Pairing of 39 active neutrons in orbits of a spherical Nilsson potential: quasi-spin bounds

Above a frozen core, the model keeps seven levels (1d5/2, 0g7/2, 2s1/2, 1d3/2, 0h11/2, 1f7/2, 0h9/2) at ε = 0, 1, 2, 2.4, 3.5, 7.5, 8.8 MeV, with room for 3, 4, 1, 2, 6, 4, 5 time-reversed pairs. Of the 39 neutrons, one in 1f7/2 stays unpaired (seniority 1), and its fixed energy 7.5 is left out. With p_j pairs in level j, and S₊ = Σ S_j₊ creating a pair in any state,
H = 2 p₂ + 4 p₃ + 4.8 p₄ + 7 p₅ + 15 p₆ + 17.6 p₇ − G S₊S₋, G = 1 MeV.
Bound the lowest energy E in this sector.

Bounds are rounded outwards (lower ones down, upper ones up), and the terms that go into them to the safe side. Gaps come from the printed numbers, unless stated otherwise.

Blocking leaves Ω = 3, 4, 1, 2, 6, 3, 5 places for 19 pairs. The levels are quasi-spins 3/2, 2, 1/2, 1, 3, 3/2, 5/2, with S_j₊S_j₋ = p_j(Ω_j − p_j + 1). The Fermi sea p = (3, 4, 1, 2, 6, 3, 0) gives E ≤ 108.6 − 1·(3·1 + 4·1 + 1·1 + 2·1 + 6·1 + 3·1) = 89.6. The total quasi-spin is ≤ 12, so its Casimir gives S₊S₋ ≤ 19·6 = 114 and E ≥ 108.6 − 1·114 = −5.4. The state φ that attains 114 fills each level to 19/24, and has energy (19/24)·196.6 − 114 ≤ 41.7.

Hole pairs as bosons. The full levels have Σ 2ε_jΩ_j = 196.6, and S₊S₋ = S₋S₊ + 14. Since Ω_j − p_j ≥ S_j₋S_j₊/Ω_j, Cauchy–Schwarz shows that each of the 5 missing pairs takes away at most z, for any z > 17.6 with G Σ Ω_j/(z − 2ε_j) ≤ 1. At z = 34.01 that sum is 1·(3/34.01 + 4/32.01 + 1/30.01 + 2/29.21 + 6/27.01 + 3/19.01 + 5/16.41) < 1, so E ≥ 196.6 − 14 − 5·34.01 ≥ 12.5.

Cauchy–Schwarz. Here the hole ordering S₊S₋ = S₋S₊ + 14 does better. With weights w = 0.1, 0.14, 0.04, 0.08, 0.23, 0.16, 0.25 of sum 1, S₋S₊ ≤ Σ S_j₋S_j₊/w_j, so H ≥ Σ f_j(p_j) − 14 with convex f_j:
f₁ = −(1/0.1)(p + 1)(3 − p), increments −10.0, 10.0, 30.0
f₂ = 2 p − (1/0.14)(p + 1)(4 − p), increments −12.3, 2.0, 16.3, 30.6
f₃ = 4 p − (1/0.04)(p + 1)(1 − p), increments 29.0
f₄ = 4.8 p − (1/0.08)(p + 1)(2 − p), increments 4.8, 29.8
f₅ = 7 p − (1/0.23)(p + 1)(6 − p), increments −10.4, −1.7, 7.0, 15.7, 24.4, 33.1
f₆ = 15 p − (1/0.16)(p + 1)(3 − p), increments 8.8, 21.3, 33.8
f₇ = 17.6 p − (1/0.25)(p + 1)(5 − p), increments 5.6, 13.6, 21.6, 29.6, 37.6
The 19 smallest increments end at 29.8 (next: 30.0) and give p = (2, 3, 1, 2, 5, 2, 4), so E ≥ −30 − 22.58 + 4 + 9.6 + 8.91 + 11.25 + 50.4 − 14 ≥ 17.5.

Two-level pieces. Write H as a sum of six pieces, each with one step of the spectrum and a share of G, so that E is at least the sum of their minima. With q pairs above level k, a piece is tridiagonal in q, for two quasi-spins that Perron–Frobenius makes maximal.
k | piece | quasi-spins | q | lowest ≥
1 | 2 q − 0.03 S₊S₋ | 3/2, 21/2 | 16 to 19 | 28.93
2 | 2 q − 0.09 S₊S₋ | 7/2, 17/2 | 12 to 17 | 15.47
3 | 0.8 q − 0.04 S₊S₋ | 4, 8 | 11 to 16 | 5.08
4 | 2.2 q − 0.13 S₊S₋ | 5, 7 | 9 to 14 | 8.18
5 | 8 q − 0.54 S₊S₋ | 8, 4 | 3 to 8 | −15.89
6 | 2.6 q − 0.17 S₊S₋ | 19/2, 5/2 | 0 to 5 | −10.48
Piece 1 has diagonal (29.03, 31.33, 33.75, 36.29) and off-diagonal −0.03·(√255, √288, √171). Shifted by −28.93, its pivots are 0.100, 0.105, 2.35, 7.3 > 0.
Piece 2 has diagonal (16.89, 19.07, 21.61, 24.51, 27.77, 31.39) and off-diagonal −0.09·(√455, √672, √675, √512, √255). Shifted by −15.47, its pivots are 1.42, 1.00, 0.722, 1.46, 9.47, 16 > 0.
Piece 3 has diagonal (5.84, 6.64, 7.6, 8.72, 10, 11.44) and off-diagonal −0.04·(√480, √728, √756, √600, √320). Shifted by −5.08, its pivots are 0.760, 0.549, 0.400, 0.617, 3.36, 6.2 > 0.
Summing all six, E ≥ 31.29.

Barta. No off-diagonal element of H is positive, so E is at least the least local energy Hψ/ψ of any ψ > 0. With the amplitude Π x_j^p_j on each placement of the 19 pairs, Hψ/ψ = Σ 2ε_j p_j − G[19 + (Σ p_j/x_j)(Σ (Ω_j − p_j) x_j)]. For x = 1, 0.941, 0.882, 0.859, 0.794, 0.56, 0.482, the five lowest of the 336 fillings p and the highest are
(3, 4, 1, 2, 1, 3, 5): 161.6 − 1·(19 + 27.703·3.97) ≥ 32.61
(0, 2, 1, 2, 6, 3, 5): 192.6 − 1·(19 + 28.875·4.882) ≥ 32.63
(3, 4, 1, 1, 2, 3, 5): 163.8 − 1·(19 + 27.799·4.035) ≥ 32.63
(3, 4, 1, 0, 3, 3, 5): 166 − 1·(19 + 27.894·4.1) ≥ 32.63
(2, 0, 1, 2, 6, 3, 5): 188.6 − 1·(19 + 28.75·4.764) ≥ 32.63
(1, 4, 1, 2, 6, 3, 2): 143.8 − 1·(19 + 25.777·3.446) ≥ 35.97
So E ≥ 32.61.

The projected BCS state (S₁₊ + 0.93 S₂₊ + 0.87 S₃₊ + 0.85 S₄₊ + 0.78 S₅₊ + 0.54 S₆₊ + 0.48 S₇₊)¹⁹|blocked⟩/19! has a squared norm of about 0.367, the t¹⁹ coefficient of (1 + t)³ (1 + 0.8649 t)⁴ (1 + 0.7569 t) (1 + 0.7225 t)² (1 + 0.6084 t)⁶ (1 + 0.2916 t)³ (1 + 0.2304 t)⁵. It has ⟨p⟩ ≈ 2.67, 3.50, 0.860, 1.71, 4.98, 2.08, 3.19 and, from unrounded values, Σ 2ε_j⟨p_j⟩ ≤ 140.8968 and ⟨S₊S₋⟩ ≥ 106.6192, so E ≤ 140.8968 − 1·106.6192 ≤ 34.278. Barta's least and greatest local energies Hψ/ψ for a converged ψ > 0 (336 components, 30 ms) give 34.270 ≤ E ≤ 34.271, with ⟨p⟩ ≈ 2.68, 3.51, 0.861, 1.71, 4.98, 2.09, 3.17. That upper bound is a gain of 55.329 MeV on the sea, of which this projected state misses 0.013%.

The column G = 1 gives the gap from each lower bound above to 34.271, as a share of that gain. The other two use their own gains, and retuned, unrounded bounds.
method | G = 0.25 | G = 1 | G = 4 | time
Casimir | 858% | 72% | 14% | <1 ms
bosons | 277% | 39% | 9.2% | 0.2 s
Cauchy–Schwarz | 53% | 30% | 23% | 70 ms
two-level pieces | 104% | 5.4% | 0.26% | 0.2 s
Barta | 74% | 3.0% | 0.12% | 60 ms